Ground-space overlaps and the gap of a 4-state chain with a matrix-product ground state

On an infinite chain with the states |0⟩, |1⟩, |2⟩, |3⟩, Ω has amplitudes ⋯A(s₁)A(s₂)⋯, where
A(0) = [[0,1], [−2,−2]]
A(1) = [[1,1], [−1,0]]
A(2) = [[0,1], [1,1]]
A(3) = [[2,−1], [−2,−1]]
In H = Σhᵢ, each h projects 2 adjacent sites on the kernel of their density matrix in Ω. Bound the bulk gap Δ.

All bounds are rounded outwards (lower ones down, upper ones up). Percentages come from the printed bounds.

The entries of A(s₁)A(s₂) give the 2-site states that occur in Ω:
(1,1): −2|00⟩ − |01⟩ + |02⟩ − 2|03⟩ − 2|10⟩ + |12⟩ − 2|20⟩ − |21⟩ + |22⟩ − 2|23⟩ + 2|30⟩ + 3|31⟩ − |32⟩ + 6|33⟩
(1,2): −2|00⟩ + |02⟩ − |03⟩ − |10⟩ + |11⟩ + 2|12⟩ − 2|13⟩ − 2|20⟩ + |22⟩ − |23⟩ + 4|30⟩ + 2|31⟩ + |32⟩ − |33⟩
(2,1): 4|00⟩ − 2|02⟩ − |11⟩ − 2|13⟩ − 2|20⟩ + |22⟩ + 2|30⟩ − |31⟩ − |32⟩ − 2|33⟩
(2,2): 2|00⟩ − 2|01⟩ − 4|02⟩ + 4|03⟩ − |10⟩ − |11⟩ − |12⟩ + |13⟩ − |20⟩ + |21⟩ + 2|22⟩ − 2|23⟩ − 2|31⟩ − 3|32⟩ + 3|33⟩
They span 4 of 16 dimensions. Products of length 1 span all 2×2 matrices and 2 sites have exactly 4 zero-energy states. So on any longer stretch those differ only by their end indices, and Ω is the infinite chain's only one.

Lower bounds. Let εₘ be the least nonzero level of m consecutive terms with open ends. Terms more than 1 apart commute, so their products are ≥ 0, and ‖h‖ ≤ 1. Squaring the block and adding its translates, as Knabe did, then gives Δ ≥ (mεₘ − 1)/(m − 1), which no length below makes positive. A semidefinite program also finds a γ for which H² − γH splits into positive m-term pieces and positive distant products, so Δ ≥ γ.
m | largest matrix | εₘ ≥ | unknowns in the program | γ | seconds
2 | 64 | 0.2148 | 78 | fails (≈ −0.12) | 0.05
3 | 256 | 0.2006 | 1830 | 0.0602 | 5
4 | 1024 | 0.1574 | – | not run | 1

The transfer map E(X) = ΣA(s)XA(s)ᵀ is [[5,−1,−1,4], [−5,−2,0,0], [−5,0,−2,0], [10,7,7,6]] on X₁₁,X₁₂,X₂₁,X₂₂. From (x + 2)(x − 10)(x² + x − 32) = 0 its top eigenvalue is λ = 10, with left eigenvector L = [[2,1], [1,2]] and right R = [[24,−10], [−10,25]]. The next in modulus is −6.18, so the correlation length is 2.08.

Inner products of n-site ground states are entries of Eⁿ:
E²: [[75,25,25,44], [−15,9,5,−20], [−15,5,9,−20], [40,18,18,76]]
E³: [[565,183,183,564], [−345,−143,−135,−180], [−345,−135,−143,−180], [780,456,456,616]]
E⁴: [[6635,3017,3017,5644], [−2135,−629,−645,−2460], [−2135,−645,−629,−2460], [5500,2620,2620,6816]]
E⁵: [[59445,26839,26839,60404], [−28905,−13827,−13795,−23300], [−28905,−13795,−13827,−23300], [69460,36972,36972,62896]]
They fix δ = ‖G_XY G_YZ − G_XYZ‖, where G projects on the zero-energy states of adjacent stretches X, Y, Z. Following Fannes, Nachtergaele and Werner, cover the chain by blocks XY of m terms, s = |X| = |Z| sites apart. Each is at least εₘ(1 − G), and those projectors add up to an operator with gap at least 1 − 2δ. Averaging over the s placements gives Δ ≥ (s/m)εₘ(1 − 2δ):
2+1+2 sites: δ ≤ 0.744, no bound
2+2+2 sites: δ ≤ 0.346, Δ ≥ (2/3)·0.2006·0.308 ≥ 0.0411
3+2+3 sites: δ ≤ 0.375, Δ ≥ (3/4)·0.1574·0.25 ≥ 0.0295
Nachtergaele's martingale method instead sorts an excitation by the leftmost site Z at which it leaves the ground space. If YZ has n sites and m terms, X is infinite and δ√n < 1, then Δ ≥ εₘ(1 − δ√n)²/m:
∞+2+1 sites: δ ≤ 0.339, δ√3 ≤ 0.588, Δ ≥ 0.2148·0.412²/2 ≥ 0.0182
∞+3+1 sites: δ ≤ 0.243, δ√4 ≤ 0.486, Δ ≥ 0.2006·0.514²/3 ≥ 0.0176
∞+4+1 sites: δ ≤ 0.127, δ√5 ≤ 0.284, Δ ≥ 0.1574·0.716²/4 ≥ 0.0201

One site has density matrix [[222,38,−81,51], [38,78,41,1], [−81,41,138,−168], [51,1,−168,342]]/780. A single mode Σₓe^(ikx)(Oₓ − ⟨O⟩)Ω is orthogonal to Ω, so Δ is at most its energy f/S, where f and S are the Fourier sums over all x of ⟨O₀†HOₓ⟩ and of the connected Cₓ = ⟨O₀†Oₓ⟩. Cₓ and S come from unrounded values. The 9 best distinct bounds from the |s⟩⟨t|, with k the best multiple of π/2 or π/3 for each O:
O | ⟨O⟩ | C₀, C₁, C₂ | f | k | S | Δ ≤
|0⟩⟨0| | 37/130 | 0.204, −0.0123, 0.0160 | 0.2027 + 0.01794 cos k | π | 0.2970 | 0.623
|0⟩⟨1| | 19/390 | 0.0976, 0.0202, −0.00105 | 0.0842 + 0.0111 cos k | 0 | 0.138 | 0.691
|0⟩⟨2| | −27/260 | 0.166, 0.0160, 0.0127 | 0.1396 + 0.008822 cos k | 0 | 0.2383 | 0.623
|0⟩⟨3| | 17/260 | 0.434, −49/2704, 0.0370 | 0.403 − 0.00607 cos k | π | 0.618 | 0.662
|2⟩⟨1| | 41/780 | 0.0972, −0.00635, 0.00883 | 0.153 + 0.00200 cos k | π | 0.149 | 1.02
|3⟩⟨0| | 17/260 | 0.280, −49/2704, 0.0370 | 0.2635 − 0.007934 cos k | π | 0.4641 | 0.585
|3⟩⟨1| | 1/780 | 0.100, −0.0190, 0.0303 | 0.0793 + 0.00174 cos k | π | 578/2175 | 0.292
|3⟩⟨2| | −14/65 | 0.131, −0.00678, 0.00649 | 0.175 − 0.0257 cos k | 0 | 0.130 | 1.15
|3⟩⟨3| | 57/130 | 0.246, 0.0352, 58/2535 | 0.3023 − 0.02648 cos k | 0 | 0.4041 | 0.683
Optimizing a plane wave of one tensor that replaces the A's on 1, 2, 3, 4 sites (12, 48, 192, 768 parameters, 4 s) gives Δ ≤ 0.0796, 0.0777, 0.0775, 0.0775 at k = π.

So 0.0602 ≤ Δ ≤ 0.0775, a width of 22% of the upper bound. Overlapping blocks reach 53% of the upper bound, and the martingale method 26%.